The terms of spin 1/2 of h¹⁷ with a reversed quadrupole force: a test of Hund's first rule by pair counting

17 electrons occupy the 22 states of one l = 5 shell, without spin–orbit coupling. With n_λ the number of pairs of orbital angular momentum λ,
H = 100 n₀ − 84 n₁ − 49 n₂ − 72 n₃ − 14 n₄ − 6 n₅ + 49 n₆ + 41 n₇ + 59 n₈ − 18 n₉ − 39 n₁₀,
scaled and rounded from Coulomb repulsion on a sphere's surface, with the monopole part dropped and the quadrupole part reversed. Bound E, the lowest of the 313 terms of spin 1/2, and compare it with the term that Hund's rules pick.

Bounds are rounded outwards (lower ones down, upper ones up), the certificate's collected terms down, and the distance to Hund's term down. Gaps and percentages come from the printed numbers.

Hund's term ⁶U occurs once and contains the determinant with m = 5, …, −5 up and m = 5, 4, 3, 2, 1, 0 down. That has n₀ = 6/11, n₁ = 54/11, n₂ = 30/11, n₃ ≈ 11.86, n₄ = 54/11, n₅ = 58/3, n₆ = 78/11, n₇ ≈ 27.43, n₈ = 102/11, n₉ ≈ 36.46 and n₁₀ = 126/11, so, from the unrounded numbers, E(⁶U) ≈ −614.02. Likewise m = 5, 4, 3, 2, 1, 0, −1, −2, −3 up and m = 5, 4, 3, 2, 1, 0, −1, −2 down is a ²(L = 21) state with n₀ = 6/11, n₁ = 54/11, n₂ = 30/11, n₃ = 126/11, n₄ = 54/11, n₅ = 18, n₆ = 78/11, n₇ ≈ 25.60, n₈ ≈ 10.11, n₉ ≈ 36.03 and n₁₀ ≈ 14.61, so, from the unrounded numbers, E ≤ −717.3.

Minimizing ⟨H⟩ over mean n_λ ≥ 0, under conditions that every state obeys, bounds E from below. Of the 136 pairs, spin 1/2 makes Y = n₁ + n₃ + n₅ + n₇ + n₉ = S(S + 1)/2 + 3·17·15/8 = 96 triplets. So E ≥ −10024.0, at n₁ = 96 and n₂ = 40. The squares of the charge and spin multipoles of rank k ≤ 10 can't be negative: G_k = 17 + 2 Σ R_k n_λ ≥ 0 and G′_k = 51 + 2 (Σ_(λ odd) − 3 Σ_(λ even)) R_k n_λ ≥ 0, with the 6j symbol R_k = 11(−1)^λ{5 5 λ; 5 5 k}. The five holes form pairs too. In a channel of w = 2λ + 1 (singlet) or 3(2λ + 1) (triplet) states, reordering the operators counts h_λ = n_λ + w(1 − 2·17/22) ≥ 0 of them, so n₀ ≥ 6/11, n₁ ≥ 54/11, n₂ ≥ 30/11, n₃ ≥ 126/11, n₄ ≥ 54/11, n₅ ≥ 18, n₆ ≥ 78/11, n₇ ≥ 270/11, n₈ ≥ 102/11, n₉ ≥ 342/11 and n₁₀ ≥ 126/11. With v particles unpaired (the seniority), the quasi-spin Casimir gives n₀ = (17 − v)(7 − v)/44. The levels divide into 1 with v = 1, 29 with v = 3 and 283 with v = 5, so n₀ ≤ 24/11.

Each step imposes the violated condition that raises the bound most. Only the closest runners-up are named, and bounds come from the unrounded minima.
1. Imposing n₇ ≥ 270/11 gives E ≥ −6955.9, at n₁ = 786/11, n₂ = 40 and n₇ = 270/11. In its place, G₁ (which was −241) would give −7330.5, G′₁₀ (which was −247) would give −7464.7 and n₉ ≥ 342/11 would give −7972.0.
2. Imposing n₉ ≥ 342/11 gives E ≥ −4903.9, at n₁ = 444/11, n₂ = 40, n₇ = 270/11 and n₉ = 342/11. In its place, G₁ (which was −196) would give −5256.5, n₅ ≥ 18 would give −5551.9 and G′₁₀ (which was −207) would give −5742.5.
3. Imposing n₅ ≥ 18 gives E ≥ −3499.9, at n₁ = 246/11, n₂ = 40, n₅ = 18, n₇ = 270/11 and n₉ = 342/11. In its place, n₈ ≥ 102/11 would give −3902.4.
4. G′₂ = 51 − (1170 n₀ − 351 n₁ + 831 n₂ − 176 n₃ + 180 n₄ + 55 n₅ − 447 n₆ + 198 n₇ − 522 n₈ + 45 n₉ + 675 n₁₀)/195 is −116 there. Imposing G′₂ ≥ 0 gives E ≥ −2279.7, at n₁ = 246/11, n₂ ≈ 5.14, n₄ ≈ 34.86, n₅ = 18, n₇ = 270/11 and n₉ = 342/11. In its place, n₈ ≥ 102/11 would give −2498.4.
5. Imposing n₈ ≥ 102/11 gives E ≥ −1952.8, at n₁ = 246/11, n₂ ≈ 15.14, n₄ ≈ 15.59, n₅ = 18, n₇ = 270/11, n₈ = 102/11 and n₉ = 342/11. In its place, G₁ (which was −72) would give −1958.6.
6. G′₅ = 51 + (156 n₀ − 26 n₁ − 22 n₂ + 24 n₃ − 40 n₄ − 11 n₅ + 59 n₆ + 2 n₇ − 66 n₈ − 15 n₉ − 9 n₁₀)/26 is −55.4 there. Imposing G′₅ ≥ 0 gives E ≥ −1586.6, at n₁ ≈ 15.19, n₃ = 7.173, n₅ = 18, n₆ ≈ 5.89, n₇ = 270/11, n₈ = 102/11, n₉ = 342/11 and n₁₀ ≈ 24.84. In its place, n₃ ≥ 126/11 would give −1707.6.
7. Imposing n₄ ≥ 54/11 gives E ≥ −1527.4, at n₁ ≈ 10.25, n₃ ≈ 12.11, n₄ = 54/11, n₅ = 18, n₆ ≈ 4.50, n₇ = 270/11, n₈ = 102/11, n₉ = 342/11 and n₁₀ ≈ 21.32. In its place, n₀ ≥ 6/11 would give −1534.8.
8. Imposing n₆ ≥ 78/11 gives E ≥ −1461.9, at n₁ ≈ 9.23, n₂ ≈ 17.51, n₃ ≈ 13.14, n₄ = 54/11, n₅ = 18, n₆ = 78/11, n₇ = 270/11, n₈ = 102/11, n₉ = 342/11 and n₁₀ ≈ 1.22. In its place, n₀ ≥ 6/11 would give −1475.5.
9. G₃ = 17 − (2730 n₀ + 2184 n₁ + 1232 n₂ + 129 n₃ − 805 n₄ − 1260 n₅ − 1036 n₆ − 168 n₇ + 924 n₈ + 1260 n₉ − 900 n₁₀)/1365 is −21.1 there. Imposing G₃ ≥ 0 gives E ≥ −1336.8, at n₁ ≈ 13.40, n₃ ≈ 8.97, n₄ = 54/11, n₅ = 18, n₆ = 78/11, n₇ = 270/11, n₈ = 102/11, n₉ = 342/11 and n₁₀ = 206/11. In its place, G₈ (which was −9.9) would give −1351.5.
10. Imposing n₀ ≥ 6/11 gives E ≥ −1249.5, at n₀ = 6/11, n₁ ≈ 12.43, n₃ ≈ 9.93, n₄ = 54/11, n₅ = 18, n₆ = 78/11, n₇ = 270/11, n₈ = 102/11, n₉ = 342/11 and n₁₀ = 200/11. In its place, G₁₀ (which was −12) would give −1323.7.
11. G₁₀ = 17 + (352716 n₀ − 293930 n₁ + 203490 n₂ − 116280 n₃ + 54264 n₄ − 20349 n₅ + 5985 n₆ − 1330 n₇ + 210 n₈ − 21 n₉ + n₁₀)/176358 is −9.68 there. Imposing G₁₀ ≥ 0 gives E ≥ −1238.7, at n₀ = 6/11, n₁ ≈ 7.87, n₂ ≈ 4.40, n₃ ≈ 14.50, n₄ = 54/11, n₅ = 18, n₆ = 78/11, n₇ = 270/11, n₈ = 102/11, n₉ = 342/11 and n₁₀ ≈ 13.78. In its place, G′₁ (which was −45) would give −1239.1.
12. G₁ = 17 − (30 n₀ + 29 n₁ + 27 n₂ + 24 n₃ + 20 n₄ + 15 n₅ + 9 n₆ + 2 n₇ − 6 n₈ − 15 n₉ − 25 n₁₀)/15 is −4.73 there. Imposing G₁ ≥ 0 gives E ≥ −1209.5, at n₀ = 6/11, n₁ ≈ 6.458, n₂ ≈ 3.175, n₃ ≈ 15.906, n₄ = 54/11, n₅ = 18, n₆ = 78/11, n₇ = 270/11, n₈ = 102/11, n₉ = 342/11 and n₁₀ ≈ 15.007.
13. G′₁ = 51 + (90 n₀ − 29 n₁ + 81 n₂ − 24 n₃ + 60 n₄ − 15 n₅ + 27 n₆ − 2 n₇ − 18 n₈ + 15 n₉ − 75 n₁₀)/15 is −10.5 there. Imposing G′₁ ≥ 0 gives E ≥ −1169.1, at n₀ = 6/11, n₁ = 679/88, n₂ ≈ 3.93, n₃ ≈ 13.48, n₄ = 54/11, n₅ = 18, n₆ = 78/11, n₇ = 270/11, n₈ = 102/11, n₉ ≈ 32.26 and n₁₀ ≈ 14.25.
Now all 32 hold. For a certificate, subtract the conditions with rounded multipliers, collect terms, and give all 136 pairs the lowest coefficient:
H ≥ H − 80.3808 h₇ − 49.7308 h₅ − 104.065 h₈ − 29.6154 h₄ − 91.0077 h₆ − 3.15 G₃ − 152.75 h₀ − 16.6962 G₁ − 5.07692 G′₁ − 6.65385 (Y − 96)
≥ 4749.5955 − 43.5192 n₀ − 43.5192 n₁ − 43.5192 n₂ − 43.5192 n₃ − 43.5192 n₄ − 43.5193 n₅ − 43.5193 n₆ − 43.5193 n₇ − 43.5189 n₈ − 43.5193 n₉ − 43.5194 n₁₀
≥ 4749.5955 − 136·43.5194 ≥ −1169.1.

The best S = 1/2 vector in 539 determinants, with n_λ ≈ 0.66, 6.62, 3.63, 13.78, 5.37, 18.43, 7.13, 24.57, 9.30, 32.60, 13.91, gives E ≤ −1069.0. Its excess of 100.1 over −1169.1 comes from the certificate's terms (multiplier times value in the unrounded state), led by 5.07692·4.23 for G′₁ (21%), 49.7308·0.428 for h₅ (21%), 152.75·0.118 for h₀ (18%), 29.6154·0.463 for h₄ (14%) and 16.6962·0.667 for G₁ (11%). The linear program (10 ms) leaves a gap of 22% of 454.9, that vector's distance to ⁶U. For O cubic in the fermion operators, O†O + OO† ≥ 0 has no three-body part. These T1 and T2 conditions (0.2 s) raise the bound to −1147.2 (gap 17%).
So −533.2 ≤ E − E(⁶U) ≤ −454.9, with the lower bound from the run with T1 and T2, whose own certificate isn't printed. The trial state proves that ⁶U isn't the ground term.

Lower and upper bounds on the lowest term of each spin, measured from ⁶U:
S | how many | linear program | + T1, T2 | at most
5/2 | 32 | −424.7 | −326.7 | −249.3
3/2 | 194 | −542.9 | −498.0 | −381.5
1/2 | 313 | −555.1 | −533.2 | −454.9
These bounds leave S = 3/2 or 1/2 open for the ground state.